Four particles on a line with contact forces, of masses 5, 5, 1 and 5

In the 1D continuum (ħ = 1), four particles with masses 5, 5, 1 and 5 have
H = p₁²/10 + p₂²/10 + p₃²/2 + p₄²/10 + δ(x₁₂) − 4δ(x₁₃) − 2δ(x₁₄) − 4δ(x₂₃) − 2δ(x₂₄) − 4δ(x₃₄).
E is the bottom of the spectrum at zero total momentum, with no exchange symmetry imposed. Here xᵢⱼ = xᵢ − xⱼ.

Final and intermediate bounds are rounded outwards (lower ones down, upper ones up). Percentage gaps come from the printed bounds.

1. Pairs. If the momentum k is conjugate to a separation x, the lowest level of ak² − gδ(x) is −g²/(4a). A sum of such terms is at least the sum of their minima, and repulsions can be dropped. If each particle splits its kinetic energy equally among its attractive pairs, they get a = 13/60, 1/12, 13/60, 1/12, 0.2, and E ≥ −(2·16/(13/60) + 2·4/(1/12) + 16/0.2)/4 = −1052/13 ≥ −80.93.

2. Local energy. The kinks of ψ = exp(−(5/6)(−3|x₁₂| + 4|x₁₃| + 6|x₁₄| + 4|x₂₃| + 6|x₂₄| + 4|x₃₄|)) cancel every δ. With the particles in a given order, ψ decays along each gap at a rate that sums the coefficients across it. Let Q = Σ (change of rate at a particle)²/(its mass). With rates in units of 5/6, Hψ/ψ = −(25/72)Q. Up to symmetry the orders are
1234: rates 7, 20, 16; Q = 7²/5 + 13²/5 + 4² + 16²/5 = 110.8
1243: rates 7, 20, 12; Q = 7²/5 + 13²/5 + 8²/5 + 12² = 200.4
1324: rates 7, 11, 16; Q = 7²/5 + 4² + 5²/5 + 16²/5 = 82
1342: rates 7, 11, 7; Q = 7²/5 + 4² + 4²/5 + 7²/5 = 38.8
1423: rates 7, 11, 12; Q = 7²/5 + 4²/5 + 1²/5 + 12² = 157.2
3124: rates 12, 11, 16; Q = 12² + 1²/5 + 5²/5 + 16²/5 = 200.4
By Barta's inequality a worst order, 1243, gives E ≥ −(25/72)·200.4 = −835/12 ≥ −69.59.

3. The same ψ as a trial state. An order's weight is its relative multiplicity (1 unless marked) over the product of its rates:
Σ weights = 1/2240 + 1/1680 + 1/1232 + 1/539 + 1/924 + 1/2112 = 227/43120 ≤ 0.0052644,
Σ weights·Q = 110.8/2240 + 200.4/1680 + 82/1232 + 38.8/539 + 157.2/924 + 200.4/2112 ≥ 0.57230,
so E ≤ −(25/72)·0.57230/0.0052644 ≤ −37.74.

Result: −69.59 ≤ E ≤ −37.74. Relative to the trial state's total binding, 37.74, the gaps are 114% (equal shares) and 84.4% (local energy). Orders equivalent to 1243 hold 11.3% of ψ², and those equivalent to 1342, with the largest weight, hold 35.2%.

The same argument bounds each pair of fragments. Their largest Q (0 for one without attraction) add up to one of these values, each shown for one split:
234 and 1: 10²/5 + 2²/5 + 8² = 84.8
124 and 3: 3²/5 + 9²/5 + 12²/5 = 46.8
123 and 4: 1²/5 + 7²/5 + 8² = 74
34 and 12: 4² + 4²/5 = 19.2
24 and 13: 6²/5 + 6²/5 + 4²/5 + 4² = 33.6
So the break-up threshold is at least −(25/72)·84.8 ≥ −29.45, and the cluster is bound by at least 8.29.

Second case. Four particles with masses 5, 5, 1 and 5 have
H = p₁²/10 + p₂²/10 + p₃²/2 + p₄²/10 − 2δ(x₁₃) − 3δ(x₁₄) − 2δ(x₂₃) − 3δ(x₂₄) − 3δ(x₃₄).

1. Pairs. If each particle splits its kinetic energy equally among its attractive pairs, they get a = 13/60, 1/12, 13/60, 1/12, 0.2, and E ≥ −(2·4/(13/60) + 2·9/(1/12) + 9/0.2)/4 = −3873/52 ≥ −74.49.

2. Local energy. The kinks of ψ = exp(−(5/6)(2|x₁₃| + 9|x₁₄| + 2|x₂₃| + 9|x₂₄| + 3|x₃₄|)) cancel every δ. With rates in units of 5/6, Hψ/ψ = −(25/72)Q. Up to symmetry the orders are
1234: rates 11, 22, 21; Q = 11²/5 + 11²/5 + 1² + 21²/5 = 137.6
1243: rates 11, 22, 7; Q = 11²/5 + 11²/5 + 15²/5 + 7² = 142.4
1324: rates 11, 14, 21; Q = 11²/5 + 3² + 7²/5 + 21²/5 = 131.2
1342: rates 11, 14, 11; Q = 11²/5 + 3² + 3²/5 + 11²/5 = 59.2
1423: rates 11, 14, 7; Q = 11²/5 + 3²/5 + 7²/5 + 7² = 84.8
3124: rates 7, 14, 21; Q = 7² + 7²/5 + 7²/5 + 21²/5 = 156.8
By Barta's inequality the worst order, 3124, gives E ≥ −(25/72)·156.8 = −490/9 ≥ −54.45.

3. The same ψ as a trial state.
Σ weights = 1/5082 + 1/1694 + 1/3234 + 1/1694 + 1/1078 + 1/2058 ≤ 0.0031002,
Σ weights·Q = 137.6/5082 + 142.4/1694 + 131.2/3234 + 59.2/1694 + 84.8/1078 + 156.8/2058 ≥ 0.34150,
so E ≤ −(25/72)·0.34150/0.0031002 ≤ −38.24.

Result: −54.45 ≤ E ≤ −38.24. Relative to the trial state's total binding, 38.24, the gaps are 94.8% (equal shares) and 42.4% (local energy). Orders equivalent to 3124 hold 15.7% of ψ², and those equivalent to 1423, with the largest weight, hold 29.9%.

The same argument bounds each pair of fragments. Their largest Q add up to one of these values, each shown for one split:
234 and 1: 5² + 7²/5 + 12²/5 = 63.6
124 and 3: 9²/5 + 9²/5 + 18²/5 = 97.2
123 and 4: 2²/5 + 2²/5 + 4² = 17.6
34 and 12: 3² + 3²/5 = 10.8
24 and 13: 9²/5 + 9²/5 + 2²/5 + 2² = 37.2
So the break-up threshold is at least −(25/72)·97.2 = −33.75, and the cluster is bound by at least 4.49.